A bound from hypervirial identities for a quartic potential in two dimensions

(a) A particle in two dimensions has H = −∇² + V with V = r⁴ + r²/2 − r/4 (ħ²/2m = 1). E₀ is its lowest energy. Bound E₀ from below using only the relations between the moments of an eigenstate.
(b) As in (a), with V = r⁴ + 2r² − r/4.
(c) As in (a), with V = r⁴ + 9r² − r/4.

Bounds are rounded outwards (lower ones down, upper ones up). Gaps and percentages come from the rounded numbers as printed.

(a) The ground state has no node, so work among radial states. Here ∇²ψ = ψ″ + ψ′/r, with weight r.

In an eigenstate the commutator of H with rⁿ⁺¹ d/dr averages to zero. Eliminating ψ′² by the equation of motion leaves E⟨rⁿ⟩ = ⟨rⁿV + rⁿ⁺¹V′/(2n + 2)⟩ − (n³/(4(n + 1)))⟨rⁿ⁻²⟩. A combination of these reads E⟨w⟩ = ⟨wU⟩, and if its weight w(r) is positive then E ≥ inf U.

Here
  n = 0: E = ⟨3r⁴ + r² − 3r/8⟩
  n = 1: E⟨r⟩ = ⟨2r⁵ + 3r³/4 − 5r²/16 − 1/(8r)⟩
  n = 2: E⟨r²⟩ = ⟨5r⁶/3 + 2r⁴/3 − 7r³/24 − 2/3⟩
The weight w = r² − 3r + 3 = (r − 3/2)² + 3/4 gives wU = 5r⁶/3 − 6r⁵ + 29r⁴/3 − 61r³/24 + 63r²/16 − 9r/8 − 2/3 + 3/(8r), and
  r(r² − 3r + 3)U = 5r⁷/3 − 6r⁶ + 29r⁵/3 − 61r⁴/24 + 63r³/16 − 9r²/8 − 2r/3 + 3/8 = (r − 1/2)²[(5/3)r³(r − 13/10)² + 21r³/10 + 17r²/6 + 10r/3 + 3/2] + 5r⁴/8 + 53r³/24 ≥ 0
so E₀ ≥ 0.

Add
  n = 3: E⟨r³⟩ = ⟨3r⁷/2 + 5r⁵/8 − 9r⁴/32 − 27r/16⟩
The weight w = r³ − 13r²/8 + 3/4 = (r − 1)²(r + 1/4) + (1/8)(r − 2)² gives wU = 3r⁷/2 − 65r⁶/24 + 5r⁵/8 + 85r⁴/96 + 91r³/192 + 3r²/4 − 63r/32 + 13/12, and
  (8r³ − 13r² + 6)(U − 4/5) = 12r⁷ − 65r⁶/3 + 5r⁵ + 85r⁴/12 − 313r³/120 + 82r²/5 − 63r/4 + 58/15 = (r − 1/2)²[(r − 1)²(12r³ + 43r²/3 + 9r + 11/2) + 377r/120 + 91/12] + 4(r − 3/8)² + 23r/480 + 1/30 ≥ 0
so E₀ ≥ 4/5 = 0.8.

Upper bound. The mean energy of any trial state is at least E₀. The state ψ = e^(−a²r²/2) has ⟨rⁿ⁺²⟩/⟨rⁿ⟩ = (n + 2)/(2a²) and ⟨r⟩ = √π/(2a), and kinetic energy a². So ⟨H⟩ = a² + 2/a⁴ + 1/(2a²) − √π/(8a), which has a minimum near a = 1.29, and a = 4/3 gives E₀ ≤ 16/9 + 81/128 + 9/32 − 3√π/32 < 2.53.

So 0.80 ≤ E₀ ≤ 2.53, a gap of 69% of the zero-point energy (2.51). Numerically (uncertified) E₀ ≈ 2.484. On the same scale the lower bounds 0.00 and 0.80 miss it by 99% and 67%, and the upper by 1.8%.

(b) Here
  n = 0: E = ⟨3r⁴ + 4r² − 3r/8⟩
  n = 1: E⟨r⟩ = ⟨2r⁵ + 3r³ − 5r²/16 − 1/(8r)⟩
  n = 2: E⟨r²⟩ = ⟨5r⁶/3 + 8r⁴/3 − 7r³/24 − 2/3⟩
The weight w = r² − 3r + 3 = (r − 3/2)² + 3/4 gives wU = 5r⁶/3 − 6r⁵ + 35r⁴/3 − 223r³/24 + 207r²/16 − 9r/8 − 2/3 + 3/(8r), and
  r(r² − 3r + 3)(U − 2/5) = 5r⁷/3 − 6r⁶ + 35r⁵/3 − 223r⁴/24 + 1003r³/80 + 3r²/40 − 28r/15 + 3/8 = (5/3)r⁵(r − 9/5)² + (r − 1/3)²[(94/15)r(r − 135/188)² + 411r/1880 + 27/8] + 1399r⁴/360 + 1033r³/432 ≥ 0
so E₀ ≥ 2/5 = 0.4.

Add
  n = 3: E⟨r³⟩ = ⟨3r⁷/2 + 5r⁵/2 − 9r⁴/32 − 27r/16⟩
The weight w = r³ − 11r²/8 + 7/16 = r(r − 1)² + (5/8)(r − 4/5)² + 3/80 gives wU = 3r⁷/2 − 55r⁶/24 + 5r⁵/2 − 253r⁴/96 + 77r³/192 + 7r²/4 − 237r/128 + 11/12, and
  (16r³ − 22r² + 7)(U − 4/3) = 24r⁷ − 110r⁶/3 + 40r⁵ − 253r⁴/6 − 179r³/12 + 172r²/3 − 237r/8 + 16/3 = (r − 1)²[(r − 1/3)²(24r³ + 145r²/6 + 3287r/72 + 251/6) + 625r/162 + 37/54] + 19r⁶/6 + r⁵/8 ≥ 0
so E₀ ≥ 4/3 > 1.333.

Upper bound. The state ψ = e^(−a²r²/2) has ⟨rⁿ⁺²⟩/⟨rⁿ⟩ = (n + 2)/(2a²) and ⟨r⟩ = √π/(2a), and kinetic energy a². So ⟨H⟩ = a² + 2/a⁴ + 2/a² − √π/(8a), which has a minimum near a = 1.40, and a = 7/5 gives E₀ ≤ 49/25 + 1250/2401 + 50/49 − 5√π/56 < 3.343.

So 1.333 ≤ E₀ ≤ 3.343, a gap of 60% of the zero-point energy (3.34). Numerically (uncertified) E₀ ≈ 3.3279. On the same scale the lower bounds 0.400 and 1.333 miss it by 88% and 60%, and the upper by 0.45%.

(c) Here
  n = 0: E = ⟨3r⁴ + 18r² − 3r/8⟩
  n = 1: E⟨r⟩ = ⟨2r⁵ + 27r³/2 − 5r²/16 − 1/(8r)⟩
  n = 2: E⟨r²⟩ = ⟨5r⁶/3 + 12r⁴ − 7r³/24 − 2/3⟩
The weight w = r² − 3r/2 + 1 = (r − 1)² + r/2 gives wU = 5r⁶/3 − 3r⁵ + 15r⁴ − 493r³/24 + 591r²/32 − 3r/8 − 2/3 + 3/(16r), and
  r(2r² − 3r + 2)(U − 1) = 10r⁷/3 − 6r⁶ + 30r⁵ − 493r⁴/12 + 559r³/16 + 9r²/4 − 10r/3 + 3/8 = (10/3)r⁵(r − 9/10)² + (r − 1/6)²[(r − 1)²(273r/10 + 404/45) + 491r²/36 + 2041r/144] + 2(r − 1/4)² + 31r/5184 + 1/1620 ≥ 0
so E₀ ≥ 1.

Add
  n = 3: E⟨r³⟩ = ⟨3r⁷/2 + 45r⁵/4 − 9r⁴/32 − 27r/16⟩
The weight w = r³ − r² + 1/5 = (r − 2/3)²(r + 1/3) + 7/135 gives wU = 3r⁷/2 − 5r⁶/3 + 45r⁵/4 − 1869r⁴/160 + 7r³/24 + 18r²/5 − 141r/80 + 2/3, and
  (5r³ − 5r² + 1)(U − 5/2) = 15r⁷/2 − 25r⁶/3 + 225r⁵/4 − 1869r⁴/32 − 265r³/24 + 61r²/2 − 141r/16 + 5/6 = (15/2)r⁵(r − 5/9)² + (r − 3/4)²[(r − 1/5)²(5825r/108 + 1000/27) + 791r²/162 + 305r/324] + 5575r⁴/2592 + 4429r³/5184 ≥ 0
so E₀ ≥ 5/2 = 2.5.

Upper bound. The state ψ = e^(−a²r²/2) has ⟨rⁿ⁺²⟩/⟨rⁿ⟩ = (n + 2)/(2a²) and ⟨r⟩ = √π/(2a), and kinetic energy a². So ⟨H⟩ = a² + 2/a⁴ + 9/a² − √π/(8a), which has a minimum near a = 1.78, and a = 7/4 gives E₀ ≤ 49/16 + 512/2401 + 144/49 − √π/14 < 6.088.

So 2.500 ≤ E₀ ≤ 6.088, a gap of 59% of the zero-point energy (6.08). Numerically (uncertified) E₀ ≈ 6.0820. On the same scale the lower bounds 1.000 and 2.500 miss it by 84% and 59%, and the upper by 0.099%.